A moment hierarchy for spins 1/2 on a polyhedron of 12 quadrilaterals and 6 pentagons

All 23 sites have spin s = 1/2. H = Σ J Sᵢ·Sⱼ over 39 bonds:
J = 1 on the path 1–2–…–23, 1–4, 1–8, 2–10, 3–16, 4–7, 5–16, 6–22, 8–13, 8–19, 8–21, 9–12, 11–16, 12–15, 14–18, 16–23, 17–20, 20–23
It has 8,388,608 states and 12 site symmetries. Enclose its ground-state energy E₀.

Bounds are rounded outwards (lower ones down, upper ones up). Gaps and percentages come from the printed bounds.

Luttinger–Tisza. As a matrix, J + diag(μ) ⪰ 0 for μ = 2.78 on {1,3,5,7,9,11,13,15,17,19,21,23}, 2.05 on {2,6,10,14,18,22}, 3.97 on {4,12,20} and 5.42 on {8,16}. Then H + ½Σ μSᵢ² is a sum of squares, and E₀ ≥ −½Σ μ s(s+1) = −½(12×2.78×0.75 + 6×2.05×0.75 + 3×3.97×0.75 + 2×5.42×0.75) ≥ −25.654. With s² instead, unentangled states have ⟨H⟩ ≥ −8.552.

Or split H into solvable pieces and their symmetry images, and add up the minima. S(A) sums the spins on the sites A:
  S₈·S(1,7,9,13,19,21) ≥ −(1/2)×(3 + 1) = −2; likewise S₁₆·S(3,5,11,15,17,23)
  S₄·S(1,3,5,7) ≥ −(1/2)×(2 + 1) = −1.5; likewise S₁₂·S(9,11,13,15) and S₂₀·S(17,19,21,23)
  0.5 S₂·S(1,3,10) ≥ −0.5×(1/2)×(3/2 + 1) = −0.625 [6 images]
  0.5 S₂·S(1,3) ≥ −0.5×(1/2)×(1 + 1) = −0.5; likewise S₆·S(5,7), S₁₀·S(9,11), S₁₄·S(13,15), S₁₈·S(17,19) and S₂₂·S(21,23)
Pairs in several pieces get their full J: 2×0.5 = 1 on 1–2, 2–10 (and pairs equivalent by symmetry). So E₀ ≥ −2×2 − 3×1.5 − 6×0.625 − 6×0.5 = −15.25. Luttinger–Tisza's optimum would make S₈·S(1,7,9,13,19,21) ≈ −4.1, below its minimum.

Singlets on 2–3, 4–7, 5–6, 8–21, 9–12, 10–11, 13–14, 15–16, 17–20, 18–19, 22–23 give E₀ ≤ −11×0.75 = −8.25.

Matrix-product states of spin 1/2 keeping 10, 30, 100 and 300 multiplets (7 s) certify E₀ ≤ −12.972, −13.050, −13.057 and −13.057. From below, minimize ⟨H⟩ over moments that obey ⟨O†O⟩ ≥ 0 for O in a growing span of operators, and two commutator conditions that any ground state meets. Quadratics are Sᵢ·Sⱼ, Sᵢ×Sⱼ and the symmetric traceless tensors SᵢᵃSⱼᵇ. Gaps are relative to the best trial energy, −13.057:
  the identity and the 23 spins, which is Luttinger–Tisza with the best μ (31 moments, <0.1 s): E₀ ≥ −25.604, gap 96.1%
  + quadratics on the 39 bonds (212 moments, 0.1 s): E₀ ≥ −14.010, gap 7.3%
  + quadratics on 117 pairs within distance 2 (1293 moments, 3 s): E₀ ≥ −13.679, gap 4.8%
  + ⟨[H, Sᵢ·Sⱼ×Sₖ]⟩ = 0 on connected sites (1293 moments, 3 s): E₀ ≥ −13.675, gap 4.7%
  + ⟨[O†, [H, O]]⟩ ≥ 0 on bonds (1293 moments, 4 s): E₀ ≥ −13.643, gap 4.5%
So −0.5932 ≤ E₀/23 ≤ −0.5676. Entanglement gains at least −8.552 + 13.057 = 4.505, and the enclosure's width, 0.586, is 13% of that.

The quadratics gain 11.925 in reaching −13.679. That bound falls to −13.727 (under 1% of the gain lost) without Sᵢ·Sⱼ, falls to −13.980 (3% of the gain lost) without Sᵢ×Sⱼ and falls to −13.687 (under 1% of the gain lost) without the tensors.

Uncertified mean ⟨Sᵢ·Sⱼ⟩ in the last relaxation (trial state in brackets), for 81 of the 253 pairs:
  distance 1: −0.462 (−0.471) on 12 pairs like 1–2, −0.359 (−0.348) on 12 pairs like 1–4, −0.282 (−0.261) on 12 pairs like 1–8, −0.138 (−0.034) on 3 pairs like 2–10
  distance 2: 0.238 (0.237) on 6 pairs like 1–3, 0.179 (0.169) on 6 pairs like 1–5, 0.194 (0.179) on 6 pairs like 1–7
  distance 3: −0.145 (−0.152) on 12 pairs like 1–6
  distance 4: 0.114 (0.090) on 12 pairs like 1–15
The pieces' gap of 17% arises as the trial state's unrounded correlations give S₈·S(1,7,9,13,19,21) ≈ −1.56 against −2, S₄·S(1,3,5,7) ≈ −1.39 against −1.5, 0.5 S₂·S(1,3,10) ≈ −0.49 against −0.625 and 0.5 S₂·S(1,3) ≈ −0.47 against −0.5.

With ⟨H⟩ at most the trial energy, quadratics and commutators certify that in any ground state ⟨Sᵢ·Sⱼ⟩, averaged over the 3 pairs like 2–10, is in [−0.422, 0.119], which leaves its sign open. Likewise S(S+1) ≤ 9.6, so the total spin is at most 5/2.